Anticommuting sets for a compass model on an infinite chain of corner-sharing tetrahedra

Each site has a spin ½ with Pauli matrices X, Y, Z, and a string is a product of these. H is the sum of h over all shifts of the site numbers by multiples of 3. Enclose the ground-state energy per cell, e₀, for
  (a) h = −4Y₁Y₂ − 4Y₁Y₃ − 3Z₁Z₄ − 4Z₂Z₃ − 2X₂X₄ − 2X₃X₄
  (b) h = 4X₁X₂ + 4X₁X₃ + Z₁Z₄ + 4Z₂Z₃ + Y₂Y₄ + Z₃Z₄
  (c) h = 2X₁X₂ + 2Z₁Z₃ + 2Y₁Y₄ + 2Y₂Y₃ + 3X₂X₄ + 3Z₃Z₄

Bounds are rounded outwards (lower ones down, upper ones up). Percentages come from the rounded numbers as printed.

(a) Giving each term its own lowest eigenvalue, e₀ ≥ −19. After averaging the state over shifts, a string and its shifts have the same mean. These terms anticommute:
  Y₁Y₂ with Z₁Z₄, Z₂Z₃, X₂X₄
  Y₁Y₃ with Z₁Z₄, Z₂Z₃, X₃X₄
  Z₁Z₄ with X₂X₄, X₃X₄, Y₄Y₅, Y₄Y₆
  Z₂Z₃ with X₂X₄, X₃X₄
  X₂X₄ with Y₄Y₅, Y₄Y₆, Z₄Z₇
  X₃X₄ with Y₄Y₅, Y₄Y₆, Z₄Z₇
A sum Σ aP of mutually anticommuting strings squares to Σ a², so it is at least −√(Σ a²). Splitting the terms into such groups,
  −4Y₁Y₂ − 4Z₂Z₃ − 2X₂X₄ ≥ −√(16 + 16 + 4) = −6
  −4Y₁Y₃ − 2X₃X₄ − 3Z₁Z₄ ≥ −√(16 + 4 + 9) = −√29
and e₀ ≥ −6 − √29 ≥ −11.3852.

Putting a = ⟨P⟩ gives Σ⟨P⟩² ≤ 1 on any such set. These inequalities can be added with weights, even where the sets overlap. The weighted sets
  1 × {Y₁Y₂, Z₂Z₃, X₂X₄}
  6 × {Y₁Y₃, Z₂Z₃, X₃X₄}
  5 × {Y₁Y₂, Z₁Z₄, X₂X₄}
add up to 6⟨Y₁Y₂⟩² + 6⟨Y₁Y₃⟩² + 5⟨Z₁Z₄⟩² + 7⟨Z₂Z₃⟩² + 6⟨X₂X₄⟩² + 6⟨X₃X₄⟩² ≤ 12. By Cauchy–Schwarz, with each squared coupling divided by its coefficient in that sum,
  ⟨h⟩² ≤ 12·(16/6 + 16/6 + 9/5 + 16/7 + 4/6 + 4/6) = 4516/35,
so e₀ ≥ −11.3591.

For an upper bound, take the state (unnormalized, with Z = 1 on ↑), repeated every three sites:
  2|↑↑↓⟩ + 2|↑↓↑⟩ + 5|↓↑↑⟩ − 5|↓↓↓⟩ on sites 1, 2 and 3, with ⟨X₁⟩ = ⟨X₂⟩ = ⟨X₃⟩ = 0, ⟨Z₁⟩ = −21/29, ⟨Y₁Y₂⟩ = ⟨Y₁Y₃⟩ = 20/29, ⟨Z₂Z₃⟩ = 21/29
A term's mean is the product of its parts' means in the blocks. This gives ⟨h⟩ = −4·(20/29) − 4·(20/29) − 3·(−21/29)·(−21/29) − 4·(21/29) = −8399/841 ≤ −9.9869.

Hence −11.3591 ≤ e₀ ≤ −9.9869, a gap of 14% of the trial energy's depth below the spectrum's mean (at 0). A ring of 12 sites gives −10.189 (uncertified).

(b) Term by term, e₀ ≥ −15. These terms anticommute:
  X₁X₂ with Z₁Z₄, Z₂Z₃, Y₂Y₄
  X₁X₃ with Z₁Z₄, Z₂Z₃, Z₃Z₄
  Z₁Z₄ with Y₂Y₄, X₄X₅, X₄X₆
  Z₂Z₃ with Y₂Y₄
  Y₂Y₄ with Z₃Z₄, X₄X₅, X₄X₆, Z₄Z₇
  Z₃Z₄ with X₄X₅, X₄X₆
Grouping the terms,
  4X₁X₂ + 4Z₂Z₃ + Y₂Y₄ ≥ −√(16 + 16 + 1) = −√33
  4X₁X₃ + Z₁Z₄ ≥ −√(16 + 1) = −√17
  Z₃Z₄ ≥ −1
and e₀ ≥ −1 − √17 − √33 ≥ −10.8677.

The weighted sets
  1 × {X₁X₃, Z₂Z₃}
  3 × {X₁X₂, Z₂Z₃, Y₂Y₄}
  1 × {Z₁Z₄, Y₂Y₄, X₄X₆}
  1 × {Y₂Y₄, Z₃Z₄, X₄X₆}
add up to 3⟨X₁X₂⟩² + 3⟨X₁X₃⟩² + ⟨Z₁Z₄⟩² + 4⟨Z₂Z₃⟩² + 5⟨Y₂Y₄⟩² + ⟨Z₃Z₄⟩² ≤ 6. By Cauchy–Schwarz,
  ⟨h⟩² ≤ 6·(16/3 + 16/3 + 1 + 16/4 + 1/5 + 1) = 506/5,
so e₀ ≥ −10.0599.

For an upper bound, take these blocks side by side, repeated every six sites:
  2|↑↑↑⟩ + 2|↑↓↓⟩ − 4|↓↑↓⟩ − 3|↓↓↑⟩ on sites 1, 2 and 3, with ⟨Y₁⟩ = ⟨Y₂⟩ = 0, ⟨Z₁⟩ = ⟨Z₂Z₃⟩ = −17/33, ⟨Z₃⟩ = −7/33, ⟨X₁X₂⟩ = ⟨X₁X₃⟩ = −28/33
  3|↑↑↓⟩ + 4|↑↓↑⟩ − 2|↓↑↑⟩ − 2|↓↓↓⟩ on sites 4, 5 and 6, with ⟨Y₄⟩ = ⟨Y₅⟩ = 0, ⟨Z₄⟩ = 17/33, ⟨Z₆⟩ = 7/33, ⟨X₄X₅⟩ = ⟨X₄X₆⟩ = −28/33, ⟨Z₅Z₆⟩ = −17/33
The terms of h and of its shift by 3 give e₀ ≤ [4·(−28/33) + 4·(−28/33) + (−17/33)·(17/33) + 4·(−17/33) + (−7/33)·(17/33) + 4·(−28/33) + 4·(−28/33) + (17/33)·(−17/33) + 4·(−17/33) + (7/33)·(−17/33)]/2 = −1116/121 ≤ −9.2231.

Hence −10.0599 ≤ e₀ ≤ −9.2231, a gap of 9.1% of the trial energy's depth below the spectrum's mean (at 0). A ring of 12 sites gives −9.335.

(c) Term by term, e₀ ≥ −14. These terms anticommute:
  X₁X₂ with Z₁Z₃, Y₁Y₄, Y₂Y₃
  Z₁Z₃ with Y₁Y₄, Y₂Y₃
  Y₁Y₄ with X₂X₄, Z₃Z₄, X₄X₅, Z₄Z₆
  Y₂Y₃ with X₂X₄, Z₃Z₄
  X₂X₄ with Z₃Z₄, Z₄Z₆, Y₄Y₇
  Z₃Z₄ with X₄X₅, Y₄Y₇
Grouping the terms,
  2X₁X₂ + 2Z₁Z₃ + 2Y₂Y₃ ≥ −√(4 + 4 + 4) = −2√3
  3X₂X₄ + 3Z₃Z₄ + 2Y₁Y₄ ≥ −√(9 + 9 + 4) = −√22
and e₀ ≥ −2√3 − √22 ≥ −8.1546.

The weighted sets
  5 × {Y₂Y₃, X₂X₄, Z₃Z₄}
  4 × {X₁X₂, Z₁Z₃, Y₁Y₄}
  1 × {Y₁Y₄, X₂X₄, Z₃Z₄}
add up to 4⟨X₁X₂⟩² + 4⟨Z₁Z₃⟩² + 5⟨Y₁Y₄⟩² + 5⟨Y₂Y₃⟩² + 6⟨X₂X₄⟩² + 6⟨Z₃Z₄⟩² ≤ 10. By Cauchy–Schwarz,
  ⟨h⟩² ≤ 10·(4/4 + 4/4 + 4/5 + 4/5 + 9/6 + 9/6) = 66,
so e₀ ≥ −√66 ≥ −8.1241.

For an upper bound, take the state, repeated every three sites:
  3|↑↑↑⟩ + 7|↑↑↓⟩ + |↑↓↓⟩ − 3|↓↑↑⟩ − 7|↓↑↓⟩ + |↓↓↓⟩ on sites 2, 3 and 4, with ⟨X₂⟩ = −57/59, ⟨Z₃⟩ = 57/59, ⟨X₄⟩ = 42/59, ⟨Y₄⟩ = 0, ⟨Z₄⟩ = −41/59, ⟨X₂X₄⟩ = −42/59, ⟨Y₂Y₃⟩ = −14/59, ⟨Z₃Z₄⟩ = −39/59
This gives ⟨h⟩ = 2·(42/59)·(−57/59) + 2·(−41/59)·(57/59) + 2·(−14/59) + 3·(−42/59) + 3·(−39/59) ≤ −7.3114.

Hence −8.1241 ≤ e₀ ≤ −7.3114, a gap of 11% of the trial energy's depth below the spectrum's mean (at 0). A ring of 12 sites gives −7.515.